Stark shift of 2,3-dimethylfuran at 3 kV/cm

Treat 2,3-dimethylfuran (SMILES Cc1ccoc1C) as a rigid rotor with principal axes a, b and c, ignoring nuclear spin. Its calculated dipole (B3LYP/def2-SVPD) is 0.9 D along the a axis and 0.24 D along the b axis. With no angular momentum about the field, a state is a function of the field's direction n = (x, y, z) in the frame (a, b, c). In GHz, with its rounded rotational constants, a coupling of 0.5034 per D·kV/cm and L = −i n×∇ on the unit sphere,

H = 3.55 L_x² + 3.25 L_y² + 1.73 L_z² − 1.36x − 0.36y.

Bound its lowest eigenvalue E, and how well 3 kV/cm orients the dipole. All claims are about this model, not about experiment.

Bounds, including derived ones and any figure marked "at least", are rounded outwards (lower ones down, upper ones up), and the field term's minimum is rounded down. Gaps and percentages come from the printed bounds.

The field term alone gives E ≥ −1.40685. To use the kinetic energy, take Barta's bound E ≥ min Hψ/ψ with ψ = exp(k·n). The linear part of this local energy is (4.98k_x − 1.36)x + (5.28k_y − 0.36)y, when k_z = 0, and the rest is −3.55(n×k)_x² − 3.25(n×k)_y² − 1.73(n×k)_z². Cancelling the linear part, with k ≈ (0.273, 0.0682, 0), proves E ≥ −0.259. The better choice k = (0.25, 0.06, 0) has

Hψ/ψ ≈ −0.115x − 0.0432y − 0.0062x² + 0.0519xy − 0.1081y² − 0.2159z².

Add 0.216(x² + y² + z² − 1), which is zero, and complete the squares:

0.2098(x + 0.1237y − 0.2741)² + 0.1047(y − 0.1384)² + 9.5×10⁻⁵ z² − 0.2338.

Done in exact fractions, this gives E ≥ −0.234.

From above, k = (0.268, 0.067, 0) has |⟨n⟩| = coth 2|k| − 1/(2|k|) = 0.1805233, with |k| = 0.2762481, and energy (0.1805233/0.2762481)(2.49·0.268² + 2.64·0.067² − 1.36·0.268 − 0.36·0.067). Hence E ≤ −0.12932.

For a convergent ladder, keep the spherical harmonics up to J, and within the rest replace the field term by its minimum, about −1.40685. That lowers H and leaves only shell J + 1 coupled; higher shells lie above 1.73(J + 2)(J + 3) − 1.40685. At J = 0 the coupled levels solve E = −1.36²/[3(3.573 − E)] − 0.36²/[3(3.873 − E)], the rest of shell 1 lies at 5.393, and the bound is the least of all these.

J | lower | Ritz (upper) | gap/|E| | time
0 | −0.18 | 0 | 139% | 6 ms
1 | −0.12965 | −0.12867 | 0.76% | 6 ms
2 | −0.1295537 | −0.1295524 | 0.0010% | 6 ms
3 | −0.12955360 | −0.12955359 | 7.7×10⁻⁶% | 8 ms

So the exponentials miss E by 81% from below and 0.18% from above, and the ladder passes them at J = 0 and J = 2. Second-order perturbation theory, −(1.36²/4.98 + 0.36²/5.28)/3 = −0.13198, is too low by at least 0.0024. Harmonic libration about the field, with quanta 2.206 and 3.033, gives half their sum less 1.40685, or 1.2127, too high by at least 1.3. Taken alone, the dipole along a gives [−0.12166, −0.12165] and the dipole along b gives [−0.0081727, −0.0081726]; their sum is too low by at least 0.00026.

E is concave in the field, and its slope against the relative field is −√(1.36² + 0.36²)⟨cos⟩, for the angle between dipole and field. At 2.97 and 3.03 kV/cm it is at least −0.127022 and −0.13211, against at most −0.129553 midway. So (−0.127022 + 0.129553)/0.01 ≤ √(1.36² + 0.36²)⟨cos⟩ ≤ (−0.129553 + 0.13211)/0.01, and for 2,3-dimethylfuran ⟨cos⟩ lies in [0.1799, 0.1818]. The last Ritz state has ⟨n⟩ = (0.175, 0.044, 0), uncertified, for a dipole along (0.967, 0.256, 0). The next eigenvalue of this H, 4.98 above E without a field, lies in [5.042152, 5.042153] by the last row's matrices, which is 5.17170 to 5.17171 above it.

Gaps and ratios use the printed bounds unless stated. Intermediate decimals and uncertified values are each rounded from full precision, but the libration estimate uses the printed ones. The comparisons with E use the table's best bounds, which are tighter than the worked exponentials'.